Cutting a C₂₀H₁₂ hydrocarbon with one pentagon, three hexagons and one heptagon into fragments: lower bounds in the Hubbard model

The molecule is C₂₀H₁₂, with the SMILES C1=CC2=CC=CC3=CC4=CC=CC=C4C4=CC(=C1)C2=C34. Its 20 carbons, numbered in that order, have one π orbital each, and the 24 bonds are 1–2–…–18, 19–20, 1–18, 3–19, 7–20, 9–14, 15–20 and 17–19. The Hamiltonian is H = −t Σ hᵢⱼ + U Σ nᵢ↑nᵢ↓, where hᵢⱼ = Σσ (c†ᵢσ cⱼσ + h.c.) hops along a bond. Here t = 1 and U = 4, so energies are in units of t.

We bound E₀, the lowest energy of this finite lattice model with 20 π electrons, using interacting pieces of at most seven atoms.

Bounds are rounded outwards (lower ones down, upper ones up), unless marked “about”. Gaps and percentages come from the printed numbers.

From above, the best determinant found, with Sᶻ = 1, gives −10.705 and a matrix-product state of bond dimension 300 gives E₀ ≤ −12.932, with a hopping energy of −22.1. For a lower bound, put xᵢ = nᵢ − 1 and qᵢ = xᵢ²/2. Since Σxᵢ = 0, the on-site terms equal 4Σqᵢ, and any multiple μΣxᵢ can be subtracted. If H is cut into pieces, E₀ is at least the sum of their lowest eigenvalues, each taken over all electron numbers N and spins S (Anderson's bound).

Start with the bonds. Each term is shared equally among those of the 24 pieces that contain it. Here μ = 0. Like pieces share a row.

piece | how many | N, S | energy ≥
−h₁₂ + 2(q₁ + q₂) | 7 | 2, 0 | −1.2361
−h₂₃ + 2q₂ + (4/3)q₃ | 10 | 2, 0 | −1.3334
−h₃,₁₉ + (4/3)(q₃ + q₁₉) | 7 | 2, 0 | −1.4416

So E₀ ≥ −7×1.2361 − 10×1.3334 − 7×1.4416 = −32.0779. The pieces' ground states disagree: ⟨q₃⟩ is 0.154 in {2, 3} but 0.171 in {3, 19} (the trial state has 0.132). Moving a little of a term to the piece where it contributes the higher energy raises the sum.

The next table tunes the shares, then adds a free-electron piece that spans the whole graph (its minimum is −Σ|one-electron levels|), and then lets overlapping pieces trade terms Sᵢ·Sⱼ, xᵢxⱼ and longer hops that cancel in the sum. Each entry has its own tuned μ.

pieces | how many | atoms in each | equal | tuned | free piece | trades | gap/hopping energy | seconds
bonds | 24 | 2 | −32.08 | −32.01 | −23.36 | −23.36 | 47% | 3.8
stars (an atom and its neighbours) | 20 | 3–4 | −18.92 | −16.42 | −16.42 | −16.23 | 15% | 8.2
connected triples | 36 | 3 | −21.07 | −19.28 | −18.55 | −18.46 | 25% | 22
pentagons, hexagons and heptagons | 5 | 5–7 | −16.47 | −16.21 | −16.12 | −16.05 | 14% | 73
connected sets of four | 63 | 4 | −20.92 | −16.01 | −16.01 | −15.40 | 11% | 240
bonds with all their neighbours | 24 | 4–6 | −18.46 | −15.55 | −15.55 | −14.66 | 7.8% | 120

For the bonds with all their neighbours, the three steps remove 53%, 0% and 16% of the equal shares' gap. The connected sets of four end above the pentagons, hexagons and heptagons, although the latter have up to seven atoms. Without the free piece, the tuned bonds do worse than simply dropping U, which gives about −27.74.

Here is a whole certificate on the pentagons, hexagons and heptagons, with the shares from the column “tuned” rounded. Here μ = −0.1. A piece's slack is its mean in the trial state less its bound.

piece | copies | N, S | energy ≥ | slack
−(h₁₂ + h₁,₁₈ + h₂₃ + h₁₇,₁₈) − 0.4(h₃,₁₉ + h₁₇,₁₉) + 4(q₁ + q₂ + q₁₈) + 1.9q₃ + 2q₁₇ + 0.9q₁₉ + 0.1(x₁ + x₂ + x₃ + x₁₈) | 1 | 6, 0 | −3.271 | 0.446
−(h₃₄ + h₄₅ + h₅₆ + h₆₇) − 0.6h₃,₁₉ − 0.7h₇,₂₀ − 0.5h₁₉,₂₀ + 2.1(q₃ + q₇) + 4(q₄ + q₅ + q₆) + 1.3q₁₉ + 1.9q₂₀ + 0.1(x₄ + x₅ + x₆ + x₇ + x₂₀) | 1 | 7, 1/2 | −3.649 | 0.739
−(h₇₈ + h₈₉ + h₁₄,₁₅) − 0.3h₇,₂₀ − 0.5h₉,₁₄ − 0.4h₁₅,₂₀ + 1.9q₇ + 4q₈ + 2q₉ + 2.6q₁₄ + 2.4q₁₅ + 0.9q₂₀ + 0.1x₈ | 1 | 6, 0 | −3.107 | 1.043
−(h₉,₁₀ + h₁₀,₁₁ + h₁₁,₁₂ + h₁₂,₁₃ + h₁₃,₁₄) − 0.5h₉,₁₄ + 2q₉ + 4(q₁₀ + q₁₁ + q₁₂ + q₁₃) + 1.4q₁₄ + 0.1(x₉ + x₁₀ + x₁₁ + x₁₂ + x₁₃ + x₁₄) | 1 | 6, 0 | −3.771 | 0.480
−(h₁₅,₁₆ + h₁₆,₁₇) − 0.6(h₁₅,₂₀ + h₁₇,₁₉) − 0.5h₁₉,₂₀ + 1.6q₁₅ + 4q₁₆ + 2q₁₇ + 1.8q₁₉ + 1.2q₂₀ + 0.1(x₁₅ + x₁₆ + x₁₇ + x₁₉) | 1 | 5, 1/2 | −2.467 | 0.624

So E₀ ≥ −3.271 − 3.649 − 3.107 − 3.771 − 2.467 = −16.265. The slacks add up to 3.332, which is this certificate's gap up to rounding, and 31% of that lies in the piece on {7, 8, 9, 14, 15, 20}. The best entry in the table of all the cuts gives −14.66 ≤ E₀ ≤ −12.932.